O(5) quantum rotors on the square lattice

Each site of the infinite square lattice has a unit vector n with 5 components, whose squared angular momentum L² has levels l(l + 3). A site has 4 neighbours.
H = ½ Σ L_i² − (2/3) Σ_⟨ij⟩ n_i·n_j.
Bound the ground-state energy per site, e.

Bounds are rounded outwards (lower ones down, upper ones up). Gaps come from the printed bounds.

Write the coupling as −(4/3)n·γn, where the matrix γ has 1/4 on bonds. Then −1 ≤ γ ≤ 1, and dropping L² gives e ≥ −4/3. Next give each bond the share |γ_ij| of its ends' kinetic energy. Its ground state is rotation invariant, and there it is |γ_ij| times the pendulum L² − (8/3) cos θ, with cos θ = n_i·n_j, which is tridiagonal on the zonal harmonics C_l, since cos θ C_l = ((l + 3)C_(l+1) + l C_(l−1))/(2l + 3). Its off-diagonal entries are negative, so putting any positive numbers in place of the C_l bounds it by the least ratio of a row's value to its C_l. Successive ratios C_l/C_(l−1) = 0.128, 0.0745, 0.0537, 1, 1, … give at least −0.3414. The shares add up to ½ per site, so e ≥ −0.171.

Completing a square gives L_i² ≥ div F_i − F_i² for any tangent field F_i. For a matrix B = b(γ), let F_i be the part of (Bn)_i tangent to the sphere, and s = n_i·(Bn)_i. Then L_i² ≥ 4(B_ii − s) + s² − (Bn)_i², and s² − 4s ≥ −4. What is left of H is a quadratic form in unit vectors, which its extreme eigenvalue bounds, so
e ≥ 2 tr b − 2 − ½ max(b² + (8/3)γ),
with the trace taken per site and the maximum over −1 ≤ γ ≤ 1. Closed walks give tr γ² = 4/4² = 1/4, tr γ⁴ = 36/4⁴ and tr γ⁶ = 400/4⁶, while tr γ = tr γ³ = tr γ⁵ = 0.
b = 2.172 − 0.614γ has tr b = 2.172 and b² + (8/3)γ = 4.717584 − (103/187500)γ + 0.376996γ² ≤ 5.0952, so e ≥ −0.204.
b = 2.119 − 0.646γ − 0.119γ² has tr b = 2.08925 and b² + (8/3)γ = 4.490161 − (53311/750000)γ − 0.087006γ² + 0.153748γ³ + 0.014161γ⁴ ≤ 4.5002, so e ≥ −0.072.
b = 2.095 − 0.636γ − 0.111γ² − 0.036γ³ has tr b = 2.06725 and b² + (8/3)γ = 4.389025 + (137/75000)γ − 0.060594γ² − 0.009648γ³ + 0.058113γ⁴ + 0.007992γ⁵ + 0.001296γ⁶ ≤ 4.3891, so e ≥ −0.061.
The spherical model's b = √(8/3 + 1.68 − (8/3)γ) has tr b ≥ 2.0584 by Gauss quadrature, so e ≥ −0.057.

From above, independent rotors with |ψ|² = exp(κ cos θ) have ⟨cos θ⟩ = m(κ) = I_(5/2)(κ)/I_(3/2)(κ) and energy ½κm − (4/3)m². No κ that was tried goes below 0. Let h = (8/3)γn. The Jastrow state |ψ|² = exp(½β Σ n·h) has, by parts, the energy (½β − ½)⟨n·h⟩. Take β = 0.48. Given the neighbours, n·h has the mean |h|m(β|h|). As m(x)/x falls, |h| ≤ 8/3, and ⟨h²⟩ ≥ 16/9 by Griffiths' inequality, ⟨n·h⟩ ≥ (2/3)m(1.28) ≥ 0.1632, and e ≤ −0.042. If |ψ|² is the distribution of the directions of correlated Gaussian vectors, the bound is only −0.036.

The table collects the lower bounds, by the degree of b. Gaps to −0.042 are relative to the best trial state's |e|, 0.042.
method | e ≥ | gap | seconds
single bonds | −0.171 | 307% | –
degree 1 | −0.204 | 386% | 0.006
degree 2 | −0.072 | 71% | 0.006
degree 3 | −0.061 | 45% | 0.01
degree 5 | −0.057 | 36% | 0.01
degree 8 | −0.057 | 36% | 0.02
square root | −0.057 | 36% | 0.09
So −0.057 ≤ e ≤ −0.042. Second-order perturbation theory gives −(2 × 4/9)/20 ≈ −0.044, which isn't excluded. Spin waves give −4/3 + 2 × 1.565 ≈ 1.80, above a trial state.
The structure factor S(k) averages to n² = 1 over the zone. For k ≠ 0, reflection positivity caps each component's susceptibility at 1/ε, with ε = (8/3)(1 − γ(k)), and its double commutator with H is 4/5. So S(k) ≤ ½√(20/ε), whose average is at most ½√20 × 0.788. That is 1.77, which doesn't prove long-range order.

With the coupling scaled, and the better lower bound's gap relative to the size of the upper bound:
factor | e ≥ (bonds) | e ≥ (square root) | e ≤ | state | gap
1/8 | −0.002786 | −0.000871 | −0.000693 | Jastrow | 26%
1/4 | −0.01111 | −0.00349 | −0.00276 | Jastrow | 26%
1/2 | −0.04396 | −0.01395 | −0.01097 | Jastrow | 27%
2 | −0.616 | −0.238 | −0.152 | Jastrow | 57%
4 | −1.96 | −1.08 | −0.68 | Gaussian | 59%
16 | −13.36 | −10.82 | −10.05 | product | 7.7%